A Delsarte–Yudin test of a regular simplex with 6 vertices with all antipodes as a ground state of exp(−4r²) on S⁴

N = 12 classical particles lie on the unit sphere in ℝ⁵, and r is the chord between two. The energy E sums exp(−4r²) over all 66 pairs, and E₀ is its minimum. The candidate is the vectors in ℝ⁶ with 1 entry 5 and 5 entries −1, normalized, in the hyperplane of zero sum, together with their negatives.

Bounds are rounded outwards (lower ones down, upper ones up). Unlike other decimals, differences from a bound (also as percentages) use its printed value.

Each has squared length 30. Moving j of the positive entries, in C(1, j) C(5, j) ways, lowers the dot product by 36j, so the inner product of the unit vectors is 1 − (6/5)j. The negatives repeat each count with the opposite sign.

With t = x·y = 1 − r²/2, a pair has f(t) = exp(8t − 8). The zonal polynomials of S⁴ are P₁ = t, P₂ = (5t² − 1)/4, P₃ = (7t³ − 3t)/4, P₄ = (21t⁴ − 14t² + 1)/8, … Decimals are calculated from unrounded values, and then rounded.
t | partners n | f | P₂ | P₃ | P₄
−1 | 1 | 1.1254×10⁻⁷ | 1 | −1 | 1
−1/5 | 5 | 6.7729×10⁻⁵ | −1/5 | 17/125 | 37/625
1/5 | 5 | 0.0016616 | −1/5 | −17/125 | 37/625
So E/N = ½ Σ n f = 0.004323. The candidate's structure factors S_k = 1 + Σ n P_k are S₁ = 0, S₂ = 0, S₃ = 0, S₄ = 324/125, so it's a 3-design. Any configuration's S_k are sums of squares, and for h = Σ c_k P_k,
2E/N = 12c₀ − h(1) + Σ n (f − h) + Σ_(k≥1) c_k S_k.
A bound needs h ≤ f and c₁, c₂, … ≥ 0.

Interpolating f at its own −1, −1/5, −1/5, 1/5, 1/5 gives Newton coefficients 1.1254×10⁻⁷, 8.4520×10⁻⁵, 0.00057164, 0.006696, 0.024968, and h = 0.0051953 + 0.018228 P₁ + 0.024469 P₂ + 0.020947 P₃ + 0.0095115 P₄. It proves E₀/N ≥ −0.00801, and misses the candidate by (c₄S₄)/2 ≈ 0.0123.

In an ideal 3-design, the 11 partners would have Σt = −1, Σt² = 7/5, Σt³ = −1. Gauss quadrature puts them at the roots of 15t² + 10t − 1, that is at −0.755, 0.0883, with weights 2.34, 8.66. Let h touch f nearby. The divided differences of f at −3/4, −3/4, 1/10, 1/10 are
order 0: 8.3153×10⁻⁷, 8.3153×10⁻⁷, 0.00074659, 0.00074659
order 1: 6.6522×10⁻⁶, 0.00087736, 0.0059727
order 2: 0.0010244, 0.0059945
order 3: 0.0058472
Newton's products expand as
t + 3/4 = 3/4 + P₁
(t + 3/4)² = 61/80 + (3/2) P₁ + (4/5) P₂
(t + 3/4)²(t − 1/10) = 179/800 + (471/560) P₁ + (28/25) P₂ + (4/7) P₃
So h = 0.0020952 + 0.0064611 P₁ + 0.0073684 P₂ + 0.0033413 P₃. The slack f − h = (t + 3/4)²(t − 1/10)² f⁽⁴⁾(ξ)/24 is nonnegative, like every derivative of f. Hence E₀/N ≥ (12c₀ − h(1))/2 ≈ (12 × 0.0020952 − 0.019266)/2, and
0.00293 ≤ E₀/N ≤ 0.00433.

These bounds differ by 0.00140, which is 32% of the upper bound. Of the slack, 12.2% comes from t = −1, 51.3% from t = −1/5 and 36.5% from t = 1/5. The candidate is not a ground state: numerical descent reaches a verified E/N ≤ 0.00375, which is below the candidate's E/N by 0.000573, or 41% of the gap. So 0.00293 ≤ E₀/N ≤ 0.00375.

Lower degrees give 0.0008 (degree 1, contacts at −0.091) and 0.0022 (degree 2, contacts at −1, 0.04).